Exact dimer ground states of a spin-(½, ½, 1, 1) chain with two dimers per cell

Each cell n ∈ ℤ has spins aₙ, bₙ, cₙ and dₙ of lengths ½, ½, 1 and 1 (ħ = 1), in that order. With Tₙ = aₙ + bₙ and Uₙ = cₙ + dₙ,

H = D + λV, D = Σₙ [0.5 Tₙ² + 0.5 Uₙ²], V = Σₙ [cₙ·Tₙ + dₙ·Tₙ + aₙ₊₁·Uₙ + bₙ₊₁·Uₙ].

Singlets on these dimers have energy 0. Bracket the range −λ₋ ≤ λ ≤ λ₊ in which no state is lower.

Bounds are rounded outwards (lower ones down, upper ones up), but values after ≈ are rounded to the nearest. Percentages come from the printed bounds.

If C is a spin, or a sum of spins, outside a dimer of total spin T, and has length at most ℓ, then −r T²/2 ≤ C·T ≤ ℓ T²/2, with r = 1 for ℓ = ½ and ℓ + 1 otherwise, the triplet being the worst case. H ≥ 0 as long as each dimer's term in D pays for its terms in λV.

For λ > 0, the terms of V, grouped by dimer, obey (cₙ + dₙ)·Tₙ ≥ −3 Tₙ²/2 and (aₙ₊₁ + bₙ₊₁)·Uₙ ≥ −2 Uₙ²/2, so λ₊ ≥ 1/3. H is also the sum of the translates of

0.25 T₁² + 0.25 T₂² + 0.5 U₁² + λ[c₁·T₁ + d₁·T₁ + a₂·U₁ + b₂·U₁],

which on a₁…b₂ first turns negative at |λ| = 2/3 for total spin 0, 2/3 for 1 and 1.3333 for 2 (and no sooner for any other), so λ₊ ≥ 2/3.

Any state with ⟨λV⟩ < 0 wins once |λ| > ⟨D⟩/|⟨V⟩|. Trial states that gained little or nothing are left out. As a product state that repeats every two cells, couple a₁ + a₂ (spin 1) with c₁ to a singlet, so that, for example, ⟨a₁·c₁⟩ = −1; likewise b₁ + b₂ with d₁; couple c₂ with d₂ to a singlet, so that ⟨c₂·d₂⟩ = −2. Per cell this has ⟨D⟩ = 7/4 and ⟨V⟩ = −2, so λ₊ ≤ 7/8 ≈ 0.8750. The best state of a finite run, with singlets elsewhere, gives λ₊ ≤ 5/6 on a₁…b₂ (total spin 0) and 0.8167 on a₁…b₃ (0). Matrix-product states of bond dimension χ give λ₊ ≤ 1.9992/2.7923 ≤ 0.716 (χ = 8) and 2.0000/2.8002 ≤ 0.7143 (χ = 16). Sharing each term among its copies in a cluster, equally or optimally, gives these lower bounds on λ₊:

best cluster tried of each length | equal shares | optimized | short of 0.7143 by | time
a₁…b₂ | 0.666 | 2/3 | 6.7% | 0.04 s
d₁…b₃ | 0.666 | 0.666 | 6.8% | 0.05 s
b₁…a₃ | 0.646 | 0.666 | 6.8% | 0.2 s
a₁…a₃ | 0.628 | 0.678 | 5.1% | 0.6 s
a₁…b₃ | 0.686 | 0.696 | 2.6% | 3 s

So 0.696 ≤ λ₊ ≤ 0.7143. The lower bound comes from the row a₁…b₃, and the upper from the state with χ = 16, by separate certificates that are not printed.

For λ < 0, the terms of −V, grouped by dimer, obey −(cₙ + dₙ)·Tₙ ≥ −2 Tₙ²/2 and −(aₙ₊₁ + bₙ₊₁)·Uₙ ≥ −Uₙ²/2, so λ₋ ≥ 1/2. H is also the sum of the translates of

0.25 T₁² + 0.25 T₂² + 0.5 U₁² + λ[c₁·T₁ + d₁·T₁ + a₂·U₁ + b₂·U₁],

which on a₁…b₂ first turns negative at |λ| = 1.5000 for total spin 2, 1.0000 for 3 and 1.0000 for 4 (and no sooner for any other), so λ₋ ≥ 1.

As a product state that repeats every cell, point a₁, b₁, c₁, d₁ up. Per cell this has ⟨D⟩ = 4 and ⟨V⟩ = 4, so λ₋ ≤ 1. So λ₋ = 1 exactly.